Lattice gas on the layered tetragonal lattice, with V₁, V₂ and W

The infinite layered tetragonal lattice consists of the integer points (x, y, z), with metric R² = 2x² + 2y² + 3z². Each site has an occupation n = 0 or 1, and H = Σ V nᵢnⱼ + Σ W nᵢnⱼnₖ, counting each pair once, with couplings labelled by symmetry class. W acts on every image of the right triangle (0,0,0), (1,0,0), (0,0,1) (8 per site).

class | R² | example | pairs per site
1 | 2 | (0,0,0) to (1,0,0) | 2
2 | 3 | (0,0,0) to (0,0,1) | 1

Bound the least energy per site E₀ at each density θ from 0 to 1, for (V₁, V₂, W) = (12, 3, 2), (10, −4, 1), (−12, 9, 1) and (5, 5, −1).

With spatial averages θ = ⟨n⟩, P = ⟨nᵢnⱼ⟩ and T = ⟨nᵢnⱼnₖ⟩, the energy per site is E = 2V₁P₁ + V₂P₂ + 8WT. An inequality that holds in every state of a small cluster can be averaged over all the cluster's symmetry images. That makes it a linear constraint on these moments in any configuration, periodic or not. Below, a, b, c, … are the values on a cluster's sites, in order, and brackets give the classes of their pairs. Coexisting domains of two structures attain the chord between their points (θ, E). Kanamori's method proves a chord to be E₀ by writing E minus the chord as a sum of nonnegative terms.

For (12, 3, 2), E = 24P₁ + 3P₂ + 16T. A search of periodic cells suggests these structures, with moments (θ, P₁, P₂, T):
I: the empty lattice; (0, 0, 0, 0); E = 0
II: particles only where x + y + z ≡ 0 mod 2 (2-site cell, space group I4/mmm); (1/2, 0, 0, 0); E = 0
III: vacancies only where 2x + 2y + z ≡ 0 mod 4 (4-site cell, space group I4/mmm); (3/4, 1/2, 1/2, 1/4); E = 35/2
IV: the full lattice; (1, 1, 1, 1); E = 43

Chord I–II is exact, as E = 24P₁ + 3P₂ + 16T ≥ 0.
On the pair a (0,0,0), b (0,0,1) [in class 2], L₁ = ⟨(1−a)(1−b)⟩ = 1 − 2θ + P₂ ≥ 0.
On (0,0,0), (1,0,0) [in class 1], L₂ = ⟨(1−a)(1−b)⟩ = 1 − 2θ + P₁ ≥ 0.
On the rectangle a (0,0,0), b (1,0,0), c (0,0,1), d (1,0,1), add these lines, whose means follow the arrows:
  −(a + b + c + d) → −4θ
  abc + abd + acd + bcd → 4T
Over 2⁴ states the least sum is −2, so L₃ = 1 − 2θ + 2T ≥ 0.
Chord II–III is exact, as E − (70θ − 35) = 3L₁ + 24L₂ + 8L₃ ≥ 0.
On (0,0,0), (1,0,0), (0,0,1) [ab in class 1; ac in 2; abc in T], L₄ = ⟨a(1−b)(1−c)⟩ = θ − P₁ − P₂ + T ≥ 0.
Chord III–IV is exact, as E − (102θ − 59) = 19L₁ + 40L₂ + 16L₄ ≥ 0.

So at chemical potential μ the ground state has θ = 1/2 for 0 < μ < 70 and θ = 3/4 for 70 < μ < 102. A linear program at fixed θ also bounds E₀, starting from the range that the one-site moment leaves each term alone (Fréchet's inequalities). At the θ of II and III these already give E₀ ≥ 0 and 35/2, which they attain. The L add nothing there.

For (10, −4, 1), E = 20P₁ − 4P₂ + 8T. The candidates are:
I: θ = 0, E = 0
V: particles only where x + y ≡ 0 mod 2 (2-site cell, space group P4/mmm); (1/2, 0, 1/2, 0); E = −2
III: θ = 3/4, E = 10
IV: θ = 1, E = 24

Chord I–V is exact, as E + 4θ = 4L₄ + 24P₁ + 4T ≥ 0.
Chord V–III is exact, as E − (48θ − 26) = 24L₂ + 2L₃ + 4L₄ ≥ 0.
Chord III–IV is exact, as E − (56θ − 32) = 4L₁ + 28L₂ + 8L₄ ≥ 0.
So θ = 1/2 for −4 < μ < 48 and θ = 3/4 for 48 < μ < 56.

For (−12, 9, 1), E = −24P₁ + 9P₂ + 8T. The candidates are:
I: θ = 0, E = 0
VI: particles only where z ≡ 0 mod 2 (2-site cell, space group P4/mmm); (1/2, 1/2, 0, 0); E = −12
IV: θ = 1, E = −7

On the sites of L₂, L₅ = ⟨b(1−a)⟩ = θ − P₁ ≥ 0.
Chord I–VI is exact, as E + 24θ = 24L₅ + 9P₂ + 8T ≥ 0.
Chord VI–IV is exact, as E − (10θ − 17) = 17L₁ + 8L₄ + 16L₅ ≥ 0.
So θ = 1/2 for −24 < μ < 10.

For (5, 5, −1), E = 10P₁ + 5P₂ − 8T. The candidates are:
I: θ = 0, E = 0
II: θ = 1/2, E = 0
IV: θ = 1, E = 7

On (0,0,0), (1,0,0), (0,0,1) [ab in class 1; abc in T], L₆ = ⟨ab(1−c)⟩ = P₁ − T ≥ 0.
Chord I–II is exact, as E = 8L₆ + 2P₁ + 5P₂ ≥ 0.
Chord II–IV is exact, as E − (14θ − 7) = 5L₁ + 2L₂ + 8L₆ ≥ 0.
So θ = 1/2 for 0 < μ < 14. At θ = 1/2 the linear program's bound, with Fréchet's inequalities always kept, drops from 0 to −4 without L₆. No other single L matters there.

The searches whose results were kept took 1 s.